Ground-state bootstrap of two planar rotors with gear-like coupling

The angles φⱼ have period 2π, and nⱼ = −i ∂/∂φⱼ has no cut-off. H = n₁² + n₂² + V, with
  V = 2 cos φ₁ − cos 2φ₁ − cos 2φ₂ − 0.5 cos(2φ₁ + φ₂).
Bound the ground energy E₀ on both sides.

Bounds are rounded outwards (lower ones down, upper ones up). Gaps and growth factors come from the printed numbers.

The ground state is invariant under (φ₁, φ₂) → (−φ₁, −φ₂). For an angle θ, write i[H, θ] = 2κm with [θ, m] = i, and V′ = i[m, V]. The stationarity of m sin tθ is the recursion 2κt⟨m cos tθ m⟩ = ⟨V′ sin tθ⟩ − ½κt³⟨cos tθ⟩. For instance, at t = 1:
  θ = 2φ₁ + φ₂: κ = 5, m = 0.4n₁ + 0.2n₂, V′ = −0.8 sin φ₁ + 0.8 sin 2φ₁ + 0.4 sin 2φ₂ + 0.5 sin(2φ₁ + φ₂)
    ⟨m cos θ m⟩ = 0.025 + 0.04⟨cos φ₂⟩ − 0.04⟨cos(φ₁ + φ₂)⟩ − 0.25⟨cos(2φ₁ + φ₂)⟩ + 0.02⟨cos(2φ₁ − φ₂)⟩ + 0.04⟨cos(3φ₁ + φ₂)⟩ − 0.04⟨cos(4φ₁ + φ₂)⟩ − 0.02⟨cos(2φ₁ + 3φ₂)⟩ − 0.025⟨cos(4φ₁ + 2φ₂)⟩
  θ = 2φ₁: κ = 4, m = 0.5n₁, V′ = −sin φ₁ + sin 2φ₁ + 0.5 sin(2φ₁ + φ₂)
    ⟨m cos θ m⟩ = (2 − 2⟨cos φ₁⟩ + ⟨cos φ₂⟩ − 8⟨cos 2φ₁⟩ + 2⟨cos 3φ₁⟩ − 2⟨cos 4φ₁⟩ − ⟨cos(4φ₁ + φ₂)⟩)/32
  θ = φ₁: κ = 1, m = n₁, V′ = −2 sin φ₁ + 2 sin 2φ₁ + sin(2φ₁ + φ₂)
    ⟨m cos θ m⟩ = −0.5 + 0.25⟨cos φ₁⟩ + 0.5⟨cos 2φ₁⟩ + 0.25⟨cos(φ₁ + φ₂)⟩ − 0.5⟨cos 3φ₁⟩ − 0.25⟨cos(3φ₁ + φ₂)⟩

For a real periodic F, H is the local energy ε = (H exp F)/exp F plus a positive form in the operators ∂ⱼ − ∂ⱼF. Take
  F = −1.54 cos φ₁ − 0.02 cos 2φ₁ + 0.22 cos 2φ₂ + 0.06 cos(2φ₁ + φ₂)
  ∂₁F = 1.54 sin φ₁ + 0.04 sin 2φ₁ − 0.12 sin(2φ₁ + φ₂)
  ∂₂F = −0.44 sin 2φ₂ − 0.06 sin(2φ₁ + φ₂)
  ε = −1.2924 + 0.3984 cos φ₁ + 0.0048 cos φ₂ + 0.1058 cos 2φ₁ + 0.1848 cos(φ₁ + φ₂) − 0.12 cos 2φ₂ + 0.0616 cos 3φ₁ − 0.2 cos(2φ₁ + φ₂) − 0.0264 cos(2φ₁ − φ₂) + 0.0008 cos 4φ₁ − 0.1848 cos(3φ₁ + φ₂) + 0.0968 cos 4φ₂ − 0.0048 cos(4φ₁ + φ₂) + 0.0264 cos(2φ₁ + 3φ₂) + 0.009 cos(4φ₁ + 2φ₂)
A sum of squares proves ε ≥ −1.97, so E₀ ≥ −1.97.

At level L, an operator O combines products of up to L of V's exponentials, and of up to L − 1 with one nⱼ. Every state has ⟨O†O⟩ ≥ 0, and the ground state is stationary and has ⟨O†[H, O]⟩ ≥ 0 too. The least and greatest ⟨H⟩ that they allow bound E₀, by exactly checked semidefinite duals. The gap is from the lower bound to the best trial energy, relative to the energy gained from V, −E₀ ≈ 1.67.

L | operators | lower, from ⟨O†O⟩ alone | lower | upper | gap | seconds
1 | 11 | −1.95 | −1.83 | none | 0.098 | 0.08
2 | 55 | −1.6756 | −1.6673 | −0.46 | 6.6×10⁻⁴ | 2

Trial states give E₀ ≤ −1.653 (a product state) and E₀ ≤ −1.6662 (all |nⱼ| ≤ 15). With constraints left out at level 2:

restriction | lower | distance from the best trial energy grows by
no exponential multiplies an nⱼ | −1.682 | ×14
only multiples of one term's angle | −1.701 | ×32
⟨O†[H, O]⟩ ≥ 0 only at level 1, stationarity kept | −1.6715 | ×4.8
no new operator uses 2φ₁ | −1.6735 | ×6.6
no new operator uses 2φ₂ | −1.697 | ×28

The constraints bound other means too. The last two columns are uncertified.

mean of | certified at level 2, with ⟨H⟩ ≤ the trial energy | an optimum of ⟨O†O⟩ ≥ 0 at level 1 | product state
cos(2φ₁ + φ₂) | [0.248, 0.293] | 0.53 | 0.22
cos φ₁ | [−0.8340, −0.8292] | −0.84 | −0.83
cos 2φ₁ | [0.4928, 0.4986] | 0.48 | 0.50
cos 2φ₂ | [0.262, 0.290] | 0.42 | 0.27
n₁² | [0.689, 0.705] | 0.68 | 0.69
n₁n₂ | [0.0227, 0.0276] | 0.021 | 0 within 10⁻⁴
n₂² | [0.185, 0.231] | 0.21 | 0.20

Second-order perturbation theory gives −2.275, which is provably too low. The harmonic approximation min V + ½Σω, with min V ≈ −4.5 and ω ≈ 2.91, 4.07, gives −1.01, which is provably too high.